Concavity in a coupling for the quantum Fredrickson–Andersen model on a tetrahedron

The bonds ⟨ij⟩ are 1–2, 1–3, 1–4, 2–3, 2–4, 3–4. Each site is 0 or 1 (excited, at energy δ), and at least one is excited. A site flips with amplitude −g times its number of excited neighbours. Bound the lowest eigenvalue E(δ) over the whole range given, and at its midpoint the ground-state mean O of dH/dδ, which is the number of excited sites.
  (a) g = 1; 11 ≤ δ ≤ 13
  (b) g = 1; 6 ≤ δ ≤ 10
  (c) g = 3; −1 ≤ δ ≤ 5

Bounds are rounded outwards (lower ones down, upper ones up). Percentages come from the rounded numbers as printed.

(a) No off-diagonal element is positive, so by Perron–Frobenius some ground state is nonnegative and has every symmetry. Up to the site permutations (1 2 3 4) and (1 2), the amplitudes (with their weights) are ψ₁ on 1000 (4), ψ₂ on 1100 (6), ψ₃ on 1110 (4), ψ₄ on 1111 (1). The weight w counts the configurations that share an amplitude. H is symmetric for the squared norm Σ wψ², and ⟨H⟩ = Σ wψ(Hψ)/Σ wψ². On the amplitudes, H acts as
  (Hψ)₁ = δψ₁ − 3ψ₂
  (Hψ)₂ = −2ψ₁ + 2δψ₂ − 4ψ₃
  (Hψ)₃ = −6ψ₂ + 3δψ₃ − 3ψ₄
  (Hψ)₄ = −12ψ₃ + 4δψ₄

For any positive ψ, the lowest level is a weighted average of the entry-by-entry ratios Hψ/ψ, as the overlap of ψ with that nonnegative ground state shows. So the least ratio is a lower bound (Barta). Barta's bound at the two ends:
  at δ = 11, ψ = (36, 7, 2, 1) gives Hψ = (375, 74, 21, 20) and E ≥ 125/12 ≥ 10.41
  at δ = 13, ψ = (43, 7, 2, 1) gives Hψ = (538, 88, 33, 28) and E ≥ 538/43 ≥ 12.51
A minimum of linear functions is concave, so in between E lies above the chord through these bounds: E ≥ −1.14 + 1.05δ.

The trial state (15, 3, 1, 0) gives
  E ≤ [−540 − 612 − 72 + (900 + 108 + 12)δ]/(900 + 54 + 4) = (−1224 + 1020δ)/958,
so 11.460 ≤ E(12) ≤ 11.5. The midpoint's ground state is a trial state at both ends, so E(midpoint ± s) ≤ E(midpoint) ± sO. Thus (12.51 − 11.5) ≤ O ≤ (11.5 − 10.41), or 1.010 ≤ O ≤ 1.090. Numerically (uncertified) E(12) ≈ 11.478 and O ≈ 1.047, so the range is 7.6% of |O|.

(b) Now
  (Hψ)₁ = δψ₁ − 3ψ₂
  (Hψ)₂ = −2ψ₁ + 2δψ₂ − 4ψ₃
  (Hψ)₃ = −6ψ₂ + 3δψ₃ − 3ψ₄
  (Hψ)₄ = −12ψ₃ + 4δψ₄

Barta's bound at the two ends:
  at δ = 6, ψ = (38, 15, 8, 5) gives Hψ = (183, 72, 39, 24) and E ≥ 24/5 = 4.8
  at δ = 10, ψ = (55, 12, 4, 2) gives Hψ = (514, 114, 42, 32) and E ≥ 514/55 ≥ 9.34
The chord gives E ≥ −2.01 + 1.135δ.

The trial state (15, 4, 2, 1) gives
  E ≤ [−720 − 912 − 216 − 24 + (900 + 192 + 48 + 4)δ]/(900 + 96 + 16 + 1) = (−1872 + 1144δ)/1013,
so 7.070 ≤ E(8) ≤ 7.19. The ends then give (9.34 − 7.19)/2 ≤ O ≤ (7.19 − 4.8)/2, or 1.075 ≤ O ≤ 1.195. Numerically E(8) ≈ 7.174 and O ≈ 1.123, so the range is 11% of |O|.

(c) Now
  (Hψ)₁ = δψ₁ − 9ψ₂
  (Hψ)₂ = −6ψ₁ + 2δψ₂ − 12ψ₃
  (Hψ)₃ = −18ψ₂ + 3δψ₃ − 9ψ₄
  (Hψ)₄ = −36ψ₃ + 4δψ₄

Barta's bound at the two ends:
  at δ = −1, ψ = (5, 14, 26, 41) gives Hψ = (−131, −370, −699, −1100) and E ≥ −699/26 ≥ −26.89
  at δ = 5, ψ = (21, 34, 45, 55) gives Hψ = (−201, −326, −432, −520) and E ≥ −48/5 = −9.6
The chord gives E ≥ −24.009 + 2.881δ, with its left end kept and its slope rounded down.

The trial state (3, 7, 11, 15) gives
  E ≤ [−756 − 6300 − 11484 − 5940 + (36 + 588 + 1452 + 900)δ]/(36 + 294 + 484 + 225) = (−24480 + 2976δ)/1039,
so −18.247 ≤ E(2) ≤ −17.83. The ends then give (−9.6 + 17.83)/3 ≤ O ≤ (−17.83 + 26.89)/3, or 2.743 ≤ O ≤ 3.020. Numerically E(2) ≈ −17.839 and O ≈ 2.876, so the range is 9.6% of |O|.